The dipole moment μ_z of 2-thiouracil from density matrices under an energy cap

2-Thiouracil, C₄H₄N₂OS, is the planar ring NH–C(S)–NH–C(O)–CH–CH, numbered 1 to 6 in that order, with S7 on C2 and O8 on C4. The ring atoms lie on a circle in the yz plane, with z pointing from its centre to N1 and numbers increasing from +z towards +y, and outside bonds are radial. It has N1–C2 = 1.37, C2–N3 = 1.37, N3–C4 = 1.40, C4–C5 = 1.47, C5–C6 = 1.36, C6–N1 = 1.37, C2–S7 = 1.67, C4–O8 = 1.22, N–H = 1.01 and C–H = 1.09 Å. Ĥ is the Coulomb Hamiltonian of 10 π electrons (56 more are frozen) in 8 orbitals: π₁² π₂² π₃² π₄² π₅² of Hartree–Fock (RHF) in cc-pVDZ, and the 3 virtual π combinations closest to the STO-3G space. Its rounded integrals define a finite-basis problem, not the continuum one. Energies are in mEh, with totals counted from E(RHF) = −735.139 Eh. The Fock levels are π₁ −659, π₂ −567 (33% on N1), π₃ −495 (32% on N3), π₄ −388, π₅ −329 (63% on S7), π₆ 166 (31% on C6), π₇ 187 (33% on C2) and π₈ 368 (31% on C4). Percentages are uncertified weights of orbitals on atoms and, below, of vectors in excitations i → a of the RHF determinant (only the largest are listed).

ψ is the lowest of 1176 ¹A′ states (in Cs), and A is the dipole moment μ_z, Σqz over all charges q, about the centre of nuclear charge (in D). Operators are projected on these states. Enclose ⟨A⟩ in ψ by semidefinite programs over the 1108 elements of the one- and two-electron density matrices, given the electron number N, the spin S and an upper bound U on the energy. Bounds are rounded outwards. Widths are taken from the printed bounds; other table entries, intermediate steps and diagnostics use unrounded values.

The one-electron matrix of A has the rounded eigenvalues −6.92, −6.17, −2.98, −2.83, 3.52, 3.67, 7.28, 12.95, and the frozen electrons add −5.73. Filling the unrounded ones from either end with 5 pairs gives A₋ = −36.5 ≤ A ≤ A₊ = 43.5. Shell by shell, RHF gives −5.733 (frozen electrons) + 2×0.089 (π₁) + 2×2.987 (π₂) + 2×2.977 (π₃) + 2×2.681 (π₄) − 2×4.517 (π₅) ≈ 2.70. Every state has ⟨O†O⟩ ≥ 0 for O ~ aa (D), a†a† (Q) and a†a (G), and ⟨O†O + OO†⟩ ≥ 0 for aaa (T1). For O ~ a†a that keep its spin and spatial symmetry, the eigenstate ψ also obeys 28 Brillouin equations ⟨[Ĥ, O]⟩ = 0 (B) and, being the lowest, stability, ⟨[O†, [Ĥ, O]]⟩ ≥ 0 (St). So ⟨A⟩ lies between the extremes of A over all density matrices that pass these tests and have ⟨Ĥ⟩ ≤ U; no gap is needed. With U = −61.62, from full CI, verified dual solutions give these intervals, whose widths are in units of 0.673, the distance from RHF's 2.701 to the uncertified true 2.028:
conditions | largest block | seconds | energy ≥ | ⟨A⟩ | width
D and occupations ≤ 2 | 36 | 1.3 | −3658 | [A₋, 43.5] | 120
DQ | 36 | 1.7 | −213 | [−7.2, 13.5] | 31
DQG | 64 | 2.8 | −70.0 | [0.0, 4.3] | 6.4
DQG + B | 64 | 2.5 | −70.0 | [1.1, 3.2] | 3.1
DQG + T1 | 168 | 7.2 | −65.1 | [0.7, 3.5] | 4.2
DQG + T1 + B | 168 | 6.9 | −65.1 | [1.4, 2.8] | 2.1

B removes 51% of the DQG width. It cannot raise the energy bound, since the relaxed set is closed under orbital rotations. T1 takes the distance from that bound to U from 8.38 to 3.48, for which a square-root law predicts a width of 4.3×√(3.48/8.38) ≈ 2.8; it is 2.8. Keeping occupations between 0 and 2, DQG + B gives [1.0, 3.4] without D, [0.2, 4.8] without Q and [−6.2, 12.1] without G.

On states of this N and S, with the squares O†O sorted by O's spin, the DQG certificates read, with rounded multipliers, A − 0.0 ⪰ 0.127(U − Ĥ) + squares, whose mean in ψ includes 50% from singlet G, 19% from singlet Q and 17% from triplet G; and 4.3 − A ⪰ 0.131(U − Ĥ) + squares, whose mean in ψ includes 49% from singlet G, 19% from triplet G and 18% from singlet Q. DQG's extreme one-electron density matrices (uncertified) differ most in:
element | of A | at the minimum | in ψ | at the maximum
π₄–π₇ | 3.48 | −0.129 | −0.019 | 0.112
π₅–π₆ | 2.49 | −0.101 | −0.009 | 0.111
π₄–π₆ | 1.99 | −0.076 | −0.043 | 0.020
π₃–π₇ | 1.47 | −0.076 | −0.016 | 0.013
The minimum has |⟨[Ĥ, O]⟩| = 110 for the rotation of π₄ into π₇, and a violated doublet T1 condition, led by a(π₄) a(π₄) a(π₈). The maximum has |⟨[Ĥ, O]⟩| = 100 for the rotation of π₄ into π₇, and a violated doublet T1 condition, led by a(π₄) a(π₄) a(π₈).

Looser caps give these intervals, beside the extremes over genuine states under the same cap:
cap U | all ¹A′ states (uncertified) | DQG | DQG + B | DQG + B + St
none | – | [A₋, 43.5] | [−36.0, 42.2] | [−16.4, 23.5]
0 (RHF) | [−3.6, 7.9] | [−4.0, 8.5] | [−1.2, 5.7] | [−1.2, 5.7]
−58.6 (CISD) | [0.8, 3.3] | [−0.4, 4.7] | [0.9, 3.4] | [0.9, 3.4]
−61.62 (full CI) | [1.98, 2.08] | [0.0, 4.3] | [1.1, 3.2] | [1.1, 3.2]

Under the RHF cap, DQG + B gives a narrower interval than perfect knowledge of which density matrices belong to states would. With no cap, B and St leave 50% of DQG's interval, and B alone 98%. ⟨A⟩ is positive, as DQG + B is the first to prove.